The ground-state spin of Fe₆ as a sulfide-bridged prismane

All 6 sites are Fe²⁺ (s = 2). H = Σ J Sᵢ·Sⱼ over 12 bonds (model values, cm⁻¹):
J = 150 on 1–2, 1–6, 2–3, 3–4, 4–5, 5–6
J = 100 on 1–3, 1–5, 2–4, 2–6, 3–5, 4–6
Without diagonalizing, which total spin from 0 to 12 has the least energy E(S)? M is the total Sᶻ.

Bounds are rounded outwards (lower ones down, upper ones up). Differences and the percentage come from the printed bounds.

Lieb–Mattis fails on the loop 1–2–3–1, with its 3 antiferromagnetic bonds. A best collinear state turns 2, 5 down and frustrates 1–3, 1–6, 3–4, 4–6, for an energy −6000 + 2×2000 = −2000 and |M| = 4. Others tie with it at |M| = 0.

S(A) sums the spins on the sites A, and a ⊗ b → c gives the sizes of two spins and of their sum. In a coupled state Sᵢ acts as gᵢS(A) (projection theorem), with g = 1 at first. Joining A to B adds the energy K times the product S(A)·S(B), where K = Σ J gᵢgⱼ over the bonds between them:
  Align S(1,4) to 4: g = 1/2.
  Align S(2,5) to 4: g = 1/2.
  Align S(3,6) to 4: g = 1/2.
  S(1,4) with S(3,6), 4 ⊗ 4 → 4: product (20 − 20 − 20)/2 = −10, K = 2×100×(1/2)×(1/2) + 2×150×(1/2)×(1/2) = 125, energy −1250; g scales by 1/2 and 1/2.
  S(1,3,4,6) with S(2,5), 4 ⊗ 4 → 0: product (0 − 20 − 20)/2 = −20, K = 4×150×(1/4)×(1/2) + 4×100×(1/4)×(1/2) = 125, energy −2500.
So min E ≤ −1250 − 2500 = −3750, with S = 0. A matrix-product state certifies E(0) ≤ −3769.4. Any sector with a lower bound above that is out.

Split H − 500M into solvable pieces, whose minima add up to a lower bound. M′ is a piece's own M:
  37.5 S(1,2,3)² − 150M′ is least at spin 1: 37.5×2 − 150×1 = −75; likewise S(1,2,6)², S(1,5,6)², S(2,3,4)², S(3,4,5)² and S(4,5,6)²
  12.5 S(1,3,5)² − 50M′ is least at spin 1: 12.5×2 − 50×1 = −25; likewise S(2,4,6)²
Bonds in several pieces get their full J: 2×75 = 150 on 1–2; 75 + 25 = 100 on 1–3 (and bonds equivalent by symmetry). The pieces' fields total 3×150 + 50 = 500 on every site. Subtract the squares' s(s+1) terms, 4500. The sum is −6×75 − 2×25 − 4500 = −5000, so at M = S, E(S) ≥ −5000 + 500S. That reaches −3769.4 at S ≈ 2.46, and excludes S ≥ 3.

A moment bound minimizes ⟨H⟩ requiring only ⟨O†O⟩ ≥ 0 for spin polynomials O of a given degree (at degree 3, scalars and vectors on connected sites), and that S² acts as S(S+1) in the moments used. Optimality adds two facts about a sector's lowest state: ⟨[H, Sᵢ·Sⱼ×Sₖ]⟩ = 0, and ⟨[O, [H, O]]⟩ ≥ 0 for O = Σ c Sᵢ·Sⱼ. Certified bounds on E(S) (costs are for S = 0), with a dash where one wasn't run:
S | multiplets | degree 1 (3 moments, <0.1 s) ≥ | degree 2 (20, <0.1 s) ≥ | + optimality (20, <0.1 s) ≥ | + degree 3 (91, 2 s) ≥ | trial ≤
0 | 65 | −4500.1 | −3782.9 | −3782.6 | −3769.7 | −3769.4
1 | 180 | −4375.1 | −3658.7 | −3658.5 | −3645.0 | −3644.7
2 | 260 | −4125.1 | −3409.2 | – | – | –
The spins not listed are already excluded.

Degree 1 removes none; degree 2 removes S = 1 and 2. E(0) is enclosed to 0.3 cm⁻¹ (0.0080% of 3769.4). So the ground state has S = 0. The lowest level of another spin lies between −3645 + 3769.4 = 124.4 and −3644.7 + 3769.7 = 125 cm⁻¹ higher.

Uncertified, symmetrized ⟨Sᵢ·Sⱼ⟩ at S = 0 in the last relaxation (trial state in brackets), for one bond of each symmetry class: −2.63 (−2.62) on 1–2, −2.34 (−2.35) on 1–3.